Weighted clusters for a compass-type model on a six-coordinated tetragonal net, K = (−1, −0.8)

Spins 1/2 with Pauli matrices σ = (X, Y, Z) sit on an infinite six-coordinated tetragonal net. Its 3D cell has eight sites (A1 to A8), and A4(1,0,0) is A4 shifted by (1,0,0) cells. Each cell's 24 bonds form two symmetry classes:
class 1, K₁ = −1: x-bonds A1–A4, A1–A4(1,0,0), A2–A8, A2–A8(1,0,0), A3–A6, A3–A6(0,−1,0), A5–A7, A5–A7(0,−1,0); y-bonds A1–A2, A1–A2(0,1,0), A3–A5, A3–A5(1,0,0), A4–A8, A4–A8(0,1,0), A6–A7, A6–A7(1,0,0) (making sheets)
class 2, K₂ = −0.8: z-bonds A1–A3, A1–A7(0,0,−1), A2–A5(1,0,−1), A2–A6(0,−1,0), A3–A8(0,0,1), A4–A5(0,1,0), A4–A6(−1,0,−1), A7–A8 (making chains)
H = Σ K σᵞᵢσᵞⱼ counts each bond once. Here γ is the bond's own axis. Bound the ground-state energy per site, e.

Bounds are rounded outwards (lower ones down, upper ones up). Gaps and percentages come from the printed numbers.

Let k₁, k₂ be the means of ⟨σᵞσᵞ⟩ over each class. Then e = −2k₁ − 0.8 k₂. A symmetry that permutes the bonds' axes permutes X, Y and Z with them, by a rotation that includes time reversal if the permutation is odd. A site's half of its bonds splits by axis into anticommuting sums, with norms (1, 1, 0.8) at A1. Their squares add, so e ≥ −√(1² + 1² + 0.8²) ≥ −1.6249.

Any state bounds e from above. These repeat a unit along the given cell vectors, perhaps with commuting or disjoint gates on top, so that interval arithmetic can evaluate them on the infinite lattice.
optimized unit | repeated by | e ≤
eight unentangled spins | (1,0,0) (0,1,0) (0,0,1) | −1 + 10⁻⁶
eight spins with 24 commuting gates exp(−iθSᶻSᶻ), one a bond, in local axes | (1,0,0) (0,1,0) (0,0,1) | −1.1905
one 16-site cluster | (1,1,0) (1,−1,0) (0,0,1) | −1.1273
one 16-site cluster joined by three 4-site and two 2-site gates | (1,0,0) (0,1,1) (0,1,−1) | −1.1615

For Anderson's cluster bound, spread one cell's total couplings, −16 for k₁ and −6.4 for k₂, over the matching terms in a cluster, to make an operator W. Averaged over its symmetry copies, ⟨W⟩ = 8e in the ground state, so e ≥ λ/8 for its lowest eigenvalue λ. The weights can be tuned, and other terms added with weights that cancel over equivalent places, since neither changes that average. These are six of 47 clusters tried with tuned weights, each the best trade-off of bound and simplicity in its size range, except IV, picked as a weaker contrast:
I, A1 with four of its six neighbours: A1, A2(0,1,0), A4(1,0,0), A3, A7(0,0,−1)
II, a class-1 bond with five of its ten neighbours: A1, A4, A2(0,1,0), A8(0,1,0), A8, A2, A3
III, a class-1 bond with seven of its ten neighbours: A1, A4, A2(0,1,0), A8(0,1,0), A8, A2, A7(0,0,−1), A6(−1,0,−1), A1(−1,0,0)
IV, A1 with its six neighbours and two further sites: A1, A2(0,1,0), A4(1,0,0), A2, A4, A3, A7(0,0,−1), A6, A6(0,0,−1)
V, A1 with its six neighbours and four further sites: A1, A2, A4, A8, A2(0,1,0), A4(1,0,0), A8(1,1,0), A3, A7(0,0,−1), A6, A6(0,0,−1)
VI, a class-1 square with eight of its 16 neighbours: A1, A2, A8(1,0,0), A4(1,0,0), A8, A4, A3, A6(0,−1,0), A6(0,0,−1), A7(0,0,−1), A2(0,1,0), A8(1,1,0)

The table has certified lower bounds on e, with the number of free weights in brackets. The gap is from a row's best bound to the best trial state's energy, relative to that energy's magnitude, 1.1905.
cluster | sites | bonds by class | equal weights | tuned weights | added pair terms | added four-site terms | gap | seconds
I | 5 | 2+2 | −1.6249 | none free | −1.6249 (2) | none free | 36% | <0.1
II | 7 | 7+1 | −1.7886 | −1.5837 (6) | −1.5837 (30) | not run | 33% | 0.2
III | 9 | 9+2 | −1.6474 | −1.5053 (9) | −1.4545 (65) | not run | 22% | 3
IV | 9 | 6+4 | −1.7192 | −1.5616 (3) | −1.5616 (18) | not run | 31% | 0.3
V | 11 | 10+4 | −1.5963 | −1.4626 (5) | −1.4626 (37) | not run | 23% | 4
VI | 12 | 12+4 | −1.6104 | −1.4466 (14) | not run | not run | 22% | 9
On VI, tuned weights close 39% of the gap from −1.6104.

Number the sites of VI from 1 to 12. Each row's terms share its weight evenly.
for | terms | equal weight | mean in a ground state of that W | tuned weight
k₁ | 1–2 | −4/3 | 0.405 | −3.7
k₁ | 1–4 | −4/3 | 0.405 | −3.7
k₁ | 1–6 | −4/3 | 0.433 | −2.2
k₁ | 1–11 | −4/3 | 0.433 | −2.2
k₁ | 2–3 | −4/3 | 0.640 | −1.1
k₁ | 2–5 | −4/3 | 0.578 | −0.7
k₁ | 3–4 | −4/3 | 0.640 | −1.2
k₁ | 4–12 | −4/3 | 0.578 | −0.7
k₁ | 5–6 | −4/3 | 0.768 | 0
k₁ | 7–8 | −4/3 | 0.771 | −0.3
k₁ | 9–10 | −4/3 | 0.771 | −0.2
k₁ | 11–12 | −4/3 | 0.768 | 0
k₂ | 1–7 | −1.6 | 0.528 | −1.9
k₂ | 1–10 | −1.6 | 0.528 | −1.9
k₂ | 2–8 | −1.6 | 0.501 | −1.3
k₂ | 4–9 | −1.6 | 0.501 | −1.3
Equal weights let k₁ be 0.405 on 1–2 but 0.771 on the equivalent 9–10. Tuning gives these two terms the weights −3.7 and −0.20, and both means become 0.537 in a mixture of the tuned W's lowest states. With these rounded weights, interval Cholesky factorization proves W ≥ −11.5744, so e ≥ −1.4468. The table's −1.4466 comes from a separate certificate, with the weights tuned to seven decimals.

The best lower bound is the table's entry for VI with tuned weights, whose certificate isn't printed. So −1.4466 ≤ e ≤ −1.1905, which is 0.1905 to 0.4466 below the unentangled state's −1. Diagonalizing 16 sites with periods (1,1,0) (1,−1,0) (0,0,1) gives an uncertified −1.3124.
uncertified mean | optimum of cluster VI | best trial state | difference × coefficient in e
k₁ | 0.5366 | 0.5270 | 0.0192
k₂ | 0.4666 | 0.1708 | 0.2366
The last column adds up to 0.2558, which differs from cluster VI's gap of 0.2561 owing to rounding.

Retuning cluster V, without added terms, at other values of K₂ gives these bounds, beside its uncertified means:
K₂ | e ≥ | k₁ | k₂
−1.4 | −1.8079 | 0.43 | 0.68
−1.2 | −1.6782 | 0.47 | 0.61
−1 | −1.5628 | 0.51 | 0.54
−0.6 | −1.3775 | 0.57 | 0.38
−0.4 | −1.3129 | 0.60 | 0.26
0 | −1.2473 | 0.62 | −0.01
Used as a trial state at another K₂, the original ground state has energy e + (k₂)(K₂ + 0.8), which can't be below that row's bound. Since e ≤ −1.1905, K₂ = 0 gives k₂ ≥ (−1.2473 + 1.1905)/0.8 ≥ −0.071.